A sum of squares for two coupled anharmonic coordinates

(a) A particle in two dimensions has H = −∇² + V with V = x⁴ + 9x²y² + y⁴ − y² (ħ²/2m = 1). E₀ is its lowest energy. Enclose E₀ between a sum of squares and a Gaussian.
(b) As in (a), with V = 4x⁴ + 9x²y² + y⁴ − y².
(c) As in (a), with V = 9x⁴ + 9x²y² + y⁴ − y².

Bounds are rounded outwards (lower ones down, upper ones up). Gaps and percentages come from the rounded numbers as printed.

(a) For any real vector field W, H = ΣAᵢ†Aᵢ + U with Aᵢ = ∂ᵢ + Wᵢ and U = V + div W − |W|². So E₀ ≥ min U.

W = (x, y) has div W = 2 and |W|² = x² + y², so
  U = x⁴ + 9x²y² + y⁴ − x² − 2y² + 2
    = (x² + y²/2 − 1/2)² + (3/4)(y² − 1)² + 8x²y² + 1
and E₀ ≥ 1.

W = (4x/3, y) has div W = 7/3 and |W|² = 16x²/9 + y², so
  U = x⁴ + 9x²y² + y⁴ − 16x²/9 − 2y² + 7/3
    = (x² + 3y²/4 − 8/9)² + (7/16)(y² − 16/21)² + 15x²y²/2 + 731/567
and E₀ ≥ 731/567 > 1.28.

Upper bound. Let ψ² be Gaussian with variances (α, β) and mean 0, so that its kinetic energy is 1/(4α) + 1/(4β). Here ⟨V⟩ = 3α² + 9αβ + 3β² − β. With α = 1/4 and β = 1/4, E₀ ≤ (1 + 1) + (3/16 + 9/16 + 3/16 − 1/4) = 43/16 < 2.69.

So 1.28 ≤ E₀ ≤ 2.69, a gap of 50% of the zero-point energy (2.83). Numerically (uncertified) E₀ ≈ 2.575. On the same scale the lower bounds 1.00 and 1.28 miss it by 56% and 46%, and the upper by 4.1%.

(b) W = (x, y) has div W = 2 and |W|² = x² + y², so
  U = 4x⁴ + 9x²y² + y⁴ − x² − 2y² + 2
    = 4(x² + y²/8 − 1/8)² + (15/16)(y² − 1)² + 8x²y² + 1
and E₀ ≥ 1.

W = (2x, y) has div W = 3 and |W|² = 4x² + y², so
  U = 4x⁴ + 9x²y² + y⁴ − 4x² − 2y² + 3
    = 4(x² + y²/2 − 1/2)² + 5x²y² + 2
and E₀ ≥ 2.

Upper bound. Here ⟨V⟩ = 12α² + 9αβ + 3β² − β. With α = 1/6 and β = 1/3, E₀ ≤ (3/2 + 3/4) + (1/3 + 1/2 + 1/3 − 1/3) = 37/12 < 3.09.

So 2.00 ≤ E₀ ≤ 3.09, a gap of 34% of the zero-point energy (3.24). Numerically (uncertified) E₀ ≈ 2.991. On the same scale the lower bounds 1.00 and 2.00 miss it by 61% and 31%, and the upper by 3.1%.

(c) W = (x, y) has div W = 2 and |W|² = x² + y², so
  U = 9x⁴ + 9x²y² + y⁴ − x² − 2y² + 2
    = 9(x² + y²/9 − 1/9)² + (8/9)(y² − 1)² + 7x²y² + x² + 1
and E₀ ≥ 1.

W = (5x/2, y) has div W = 7/2 and |W|² = 25x²/4 + y², so
  U = 9x⁴ + 9x²y² + y⁴ − 25x²/4 − 2y² + 7/2
    = 9(x² + 5y²/18 − 25/72)² + (11/36)(y² − 19/44)² + 4x²y² + 415/176
and E₀ ≥ 415/176 > 2.35.

Upper bound. Here ⟨V⟩ = 27α² + 9αβ + 3β² − β. With α = 1/6 and β = 1/3, E₀ ≤ (3/2 + 3/4) + (3/4 + 1/2 + 1/3 − 1/3) = 7/2 = 3.5.

So 2.35 ≤ E₀ ≤ 3.50, a gap of 32% of the zero-point energy (3.65). Numerically (uncertified) E₀ ≈ 3.402. On the same scale the lower bounds 1.00 and 2.35 miss it by 66% and 29%, and the upper by 2.7%.